Particular solutions in a notched octagon

The vertices are A(0, 0), B(3, 0), C(4, 1), D(4, 2), E(1, 1), F(2, 3), G(1, 3) and H(0, 2), anticlockwise. Enclose the lowest eigenvalues of the continuum −∇² with hard walls.

Bounds are rounded outwards (lower ones down, upper ones up), and the relative error ε is rounded up.

In polar coordinates about a corner, with θ = 0 on the next side and continuous across the polygon, write [ν] = J_ν(2.47r) sin νθ. If ν is a multiple of 180°/angle, this vanishes on both adjacent sides. The sum u of the terms below solves −∇²u = 2.47²u exactly, and is fitted to be small on the walls. Every fit starts from an accurate finite-element estimate of the level.

corner | angle | terms | r, θ at (2.6, 0.8) | value there
A | 90° | 0.58[2] − 0.53[4] | 2.720, 17.1° | −0.2140
B | 135° | 0.95[4/3] − 0.34[8/3] | 0.8944, 71.6° | 0.5265
C | 135° | 0.17[4/3] + 0.88[8/3] | 1.414, 98.1° | −0.3422
D | 71.57° | 0.07[2.515] | 1.844, 22.2° | 0.0207
E | 315° | 0.5[4/7] − 0.34[8/7] + 0.19[12/7] − 0.43[16/7] + 0.8[20/7] − 0.88[24/7] | 1.612, 289.4° | 0.8268
F | 63.43° | −0.61[2.838] | 2.280, 105.3° | 0.0899
G | 135° | 0.19[4/3] + 0.49[8/3] | 2.720, 81.0° | 0.0198
H | 135° | −0.36[4/3] − 1.02[8/3] | 2.864, 65.2° | 0.0720

side | u at its midpoint, corner by corner | proved bound on its size along the side
AB | 0.126 − 0.014 − 0.073 − 0.129 − 0.082 + 0.148 = −0.024 | 0.056
BC | 0.082 + 0.023 − 0.063 − 0.044 + 0.104 − 0.090 = 0.012 | 0.033
CD | 0.144 − 0.085 − 0.201 − 0.001 + 0.132 + 0.044 = 0.033 | 0.047
DE | −0.189 + 0.107 − 0.050 + 0.212 − 0.142 + 0.054 = −0.008 | 0.043
EF | −0.057 − 0.293 − 0.034 + 0.006 + 0.063 + 0.327 = 0.012 | 0.049
FG | −0.102 + 0.171 − 0.153 + 0.016 − 0.122 + 0.212 = 0.022 | 0.024
GH | 0.0533 + 0.1670 + 0.0427 + 0.0064 − 0.0572 − 0.2124 = −0.0002 | 0.029
HA | −0.040 − 0.075 − 0.003 − 0.003 + 0.102 + 0.027 = 0.008 | 0.023

On the disc of radius 0.65 about (2.6, 0.8), the angular mean of u is 1.000 J₀(2.47r), whose square integrates to 1.000²π×0.65²(J₀² + J₁²), with J₀ = 0.452 and J₁ = 0.570 at the rim. So ‖u‖ ≥ 0.838. Then ε = (wall maximum)√area/‖u‖ ≤ 0.056√7.5/0.838 ≤ 0.19, and Moler–Payne puts a level between 2.47²/(1 ± ε), in [5.12, 7.54]. It is λ₁, since finite elements prove λ₂ ≥ 7.81. Longer sums, with the wavenumber refitted, give:

terms | relative error ε | lower | upper | time
24 | 0.11 | 5.56 | 6.94 | 0.5 s
32 | 0.0099 | 6.15 | 6.28 | 0.7 s
40 | 0.00079 | 6.2104 | 6.2204 | 0.8 s
48 | 0.00040 | 6.2129 | 6.2179 | 1.0 s

With one corner left out and all 40 terms placed at the others, ε is useless without E (ν = 4/7), 0.096 without B (ν = 4/3), 0.029 without C (ν = 4/3), 0.0053 without H (ν = 4/3), 0.0030 without D (ν = 2.515), 0.0013 without F (ν = 2.838), 0.0011 without G (ν = 4/3) and 0.00079 without A (ν = 2).

Higher levels are enclosed in the same way, and numbered by finite-element bounds on their neighbours.

level | the one before ≤ | the next ≥ | ε, 48 terms | enclosure
2 | 6.22 | 9.44 | 0.0021 | 7.946 to 7.981
3 | 7.97 | 11.1 | 0.0033 | 9.517 to 9.581
4 | 9.55 | 14.2 | 0.0047 | 11.28 to 11.40